Model of an ion on sidebands of two modes: bounds on ⟨b†b⟩

A doublet (σz = ±1, σ₊ = σ₋† = |↑⟩⟨↓|) couples to untruncated oscillators a and b. In units of a's quantum,
H = a†a + 1.5b†b + 1.5σz + 0.6(a²σ₊ + a†²σ₋) + 0.6(b†σ₊ + bσ₋).
Enclose ⟨b†b⟩ in the lowest of the states that H connects to |0,0,↓⟩ (no quanta in a, none in b).

Bounds are rounded outwards (lower ones down, upper ones up), and pivots are rounded down. Widths come from the printed numbers.

a²σ₊ annihilates |0,0,↓⟩, and b†σ₊ and a†²σ₋ alternately generate |0,0,↓⟩, |0,1,↑⟩, |2,1,↓⟩, |2,2,↑⟩, |4,2,↓⟩, …. In this chain d(n) = ⟨n|H|n⟩ and β(n) = ⟨n−1|H|n⟩², counting sites from 0.
|2j,j,↓⟩: d(2j) = 2j + 1.5j − 1.5 = 3.5j − 1.5, β(2j) = 0.36(2j)(2j−1).
|2j,j+1,↑⟩: d(2j+1) = 2j + 1.5(j+1) + 1.5 = 3.5j + 3, β(2j+1) = 0.36(j+1).
Thus d = −1.5, 3, 2, 6.5, 5.5, 10, 9, 13.5, … and β = 0, 0.36, 0.72, 0.72, 4.32, 1.08, 10.8, 1.44, ….

The lowest state is a trial state for H + εb†b, whose lowest level therefore obeys E(ε) ≤ E(0) + ε⟨b†b⟩. So E(0) is needed from above, and E(±ε) from below. The state ψ = (200, −27, 7, −1) has Σψ² = 40779 and Σdψ² = −60000 + 2187 + 98 + 6.5 = −57708.5, and the links subtract 2(5400√0.36 + 189√0.72 + 7√0.72) ≥ 6812.6, so ⟨H⟩ ≤ (−57708.5 − 6812.6)/40779 ≤ −1.5822. Its own value of b†b, (729 + 49 + 2)/40779 ≈ 0.0191, is no bound.

For ε = 0.05, d(2j) = 3.55j − 1.5 and d(2j+1) = 3.55j + 3.05. For any weight q > 0, a link can lower the energy by at most qψ(n)² + (β/q)ψ(n−1)², by a completed square. So H ≥ diag R, with R(n) = d(n) − q(n) − β(n+1)/q(n+1) and q(0) = 0. The weights q(2j) = 1.6(2j) and q(2j+1) = 1.6(j+1) give
R(2j) = 3.55j − 1.5 − 1.6(2j) − 0.225 = 0.35j − 1.725,
R(2j+1) = 3.55j + 3.05 − 1.6(j+1) − 0.225(2j+1) = 1.5j + 1.225.
Beyond site 3, R(n) ≥ R(4) = −1.025 ≥ x = −1.5815, so there the pivots of H − x, eliminated inwards by p(n) = d(n) − x − β(n+1)/p(n+1), are at least q(n). From q(4) = 6.4, rounding down:
p(3): 8.1815 − 4.32/6.4 → 7.5065
p(2): 3.6315 − 0.72/7.5065 → 3.5355
p(1): 4.6315 − 0.72/3.5355 → 4.4278
p(0): 0.0815 − 0.36/4.4278 → 0.0001
All are positive, so E(0.05) ≥ −1.5815.

For ε = −0.05, d(2j) = 3.45j − 1.5 and d(2j+1) = 3.45j + 2.95. The same q gives R(2j) = 0.25j − 1.725 and R(2j+1) = 1.4j + 1.125. Beyond site 3, R(n) ≥ R(4) = −1.225 ≥ x = −1.5834, and from q(4) = 6.4:
p(3): 7.9834 − 4.32/6.4 → 7.3084
p(2): 3.5334 − 0.72/7.3084 → 3.4348
p(1): 4.5334 − 0.72/3.4348 → 4.3237
p(0): 0.0834 − 0.36/4.3237 → 0.0001
So E(−0.05) ≥ −1.5834.

Hence ⟨b†b⟩ ≥ (−1.5815 + 1.5822)/0.05 = 0.014 and ⟨b†b⟩ ≤ (−1.5822 + 1.5834)/0.05 = 0.024. With more digits in the energies, and ⟨b†b⟩ ≈ 0.0196 as the scale:
last site kept | ε | lower | upper | width/⟨b†b⟩
1 | ±0.1 | −0.022 | 0.059 | 4.1
1 | ±0.01 | −0.39 | 0.42 | 41
1 | ±0.001 | −3.97 | 4.01 | 407
3 | ±0.1 | 0.0189 | 0.0202 | 0.066
3 | ±0.01 | 0.0186 | 0.0205 | 0.097
3 | ±0.001 | 0.010 | 0.029 | 0.97
6 | ±0.1 | 0.01908 | 0.02006 | 0.050
6 | ±0.01 | 0.019508 | 0.019607 | 0.0051
6 | ±0.001 | 0.019552 | 0.019563 | 5.6e-4

The curvature −E″(0) ≈ 0.0098 adds about 0.0098|ε| to the width at small ε, while errors in the energies are divided by |ε|. From the row with last site 6 and ε = ±0.001, 0.019552 ≤ ⟨b†b⟩ ≤ 0.019563.